Testing six moments of three qubits

X, Y, Z are Pauli matrices. Does any state have these means?
  (a) ⟨X₁⟩ = 0.7, ⟨Z₁⟩ = 0.1, ⟨Z₂X₃⟩ = 0.5, ⟨X₁Z₂X₃⟩ = 0.7, ⟨Y₁X₂Y₃⟩ = 0, ⟨Y₁Y₂Z₃⟩ = −0.5
  (b) ⟨X₁⟩ = 0.4, ⟨Z₁⟩ = 0, ⟨Z₂X₃⟩ = 0.8, ⟨X₁Z₂X₃⟩ = 0.4, ⟨Y₁X₂Y₃⟩ = −0.8, ⟨Y₁Y₂Z₃⟩ = 0.8
  (c) ⟨X₁⟩ = −0.1, ⟨Z₁⟩ = −0.2, ⟨Z₂X₃⟩ = −0.6, ⟨X₁Z₂X₃⟩ = −0.2, ⟨Y₁X₂Y₃⟩ = 0.1, ⟨Y₁Y₂Z₃⟩ = 0.9
  (d) ⟨X₁⟩ = 0.2, ⟨Z₁⟩ = −0.7, ⟨Z₂X₃⟩ = 0.2, ⟨X₁Z₂X₃⟩ = 0.2, ⟨Y₁X₂Y₃⟩ = −0.8, ⟨Y₁Y₂Z₃⟩ = 0.2

(a) For A = x₁·X₂ + x₂·X₁X₂ + x₃·iY₂X₃ + x₄·iX₁Y₃ + x₅·Y₁Y₃ with real x, every state has ⟨A†A⟩ = xᵀMx ≥ 0. Here Mᵢⱼ is the real part of ⟨Oᵢ†Oⱼ⟩, for the operators O in A:
  M₁₁ = 1; M₁₂ = ⟨X₁⟩; M₁₃ = −⟨Z₂X₃⟩; M₁₄ = 0; M₁₅ = ⟨Y₁X₂Y₃⟩
  M₂₂ = 1; M₂₃ = −⟨X₁Z₂X₃⟩; M₂₄ = 0; M₂₅ = 0
  M₃₃ = 1; M₃₄ = 0; M₃₅ = ⟨Y₁Y₂Z₃⟩
  M₄₄ = 1; M₄₅ = ⟨Z₁⟩
  M₅₅ = 1
With the given numbers, M = [[1, 0.7, −0.5, 0, 0], [0.7, 1, −0.7, 0, 0], [−0.5, −0.7, 1, 0, −0.5], [0, 0, 0, 1, 0.1], [0, 0, −0.5, 0.1, 1]]. No principal 2 × 2 minor is negative. Completing squares,
  10xᵀMx = (1/10)(10x₄ + x₅)² + (1/990)(−50x₃ + 99x₅)² + (1/10)(10x₁ + 7x₂ − 5x₃)² + (1/510)(51x₂ − 35x₃)² + (4330/1683)x₃².

No square has a negative coefficient, which proves nothing by itself. But the means are those of 3|↑↑↑⟩ + |↑↑↓⟩ + |↑↓↑⟩ + |↓↑↑⟩ + 2|↓↑↓⟩ + 2|↓↓↑⟩ (with Z = 1 on ↑), of squared norm 20.

(b) With the given numbers, M = [[1, 0.4, −0.8, 0, −0.8], [0.4, 1, −0.4, 0, 0], [−0.8, −0.4, 1, 0, 0.8], [0, 0, 0, 1, 0], [−0.8, 0, 0.8, 0, 1]]. Completing squares,
  5xᵀMx = 5x₄² + (1/5)(2x₁ + 5x₂ − 2x₃)² + (1/5)(−4x₁ + 4x₃ + 5x₅)² + x₁² + x₃².

The means pass, and are those of |↑↑↑⟩ − |↑↑↓⟩ − 2|↑↓↑⟩ + 2|↑↓↓⟩ − 2|↓↑↑⟩ − 2|↓↑↓⟩ − |↓↓↑⟩ + |↓↓↓⟩, of squared norm 20.

(c) With the given numbers, M = [[1, −0.1, 0.6, 0, 0.1], [−0.1, 1, 0.2, 0, 0], [0.6, 0.2, 1, 0, 0.9], [0, 0, 0, 1, −0.2], [0.1, 0, 0.9, −0.2, 1]]. Completing squares,
  10xᵀMx = (2/5)(5x₄ − x₅)² + (1/10)(−x₁ + 10x₂ + 2x₃)² + (1/240)(31x₁ + 48x₃ + 45x₅)² + (1/7440)(−385x₁ + 93x₅)² − (2609/186)x₁².

The squared forms are independent, so a negative coefficient makes xᵀMx negative for some x, and no state has these means. For example, A = X₂ − 2iY₂X₃ + 2Y₁Y₃ demands 9 + 4⟨Z₂X₃⟩ + 4⟨Y₁X₂Y₃⟩ − 8⟨Y₁Y₂Z₃⟩ ≥ 0, but 9 + 4·(−0.6) + 4·0.1 − 8·0.9 = −0.2.

(d) With the given numbers, M = [[1, 0.2, −0.2, 0, −0.8], [0.2, 1, −0.2, 0, 0], [−0.2, −0.2, 1, 0, 0.2], [0, 0, 0, 1, −0.7], [−0.8, 0, 0.2, −0.7, 1]]. Completing squares,
  10xᵀMx = (1/10)(10x₄ − 7x₅)² + (2/5)(x₁ + 5x₂ − x₃)² + (4/15)(6x₁ − x₃ − 5x₅)² + (1/21)(14x₃ + x₅)² − (113/70)x₅².

No state has these means: A = 2X₂ + iX₁Y₃ + 2Y₁Y₃ demands 9 + 8⟨Y₁X₂Y₃⟩ + 4⟨Z₁⟩ ≥ 0, but 9 + 8·(−0.8) + 4·(−0.7) = −0.2.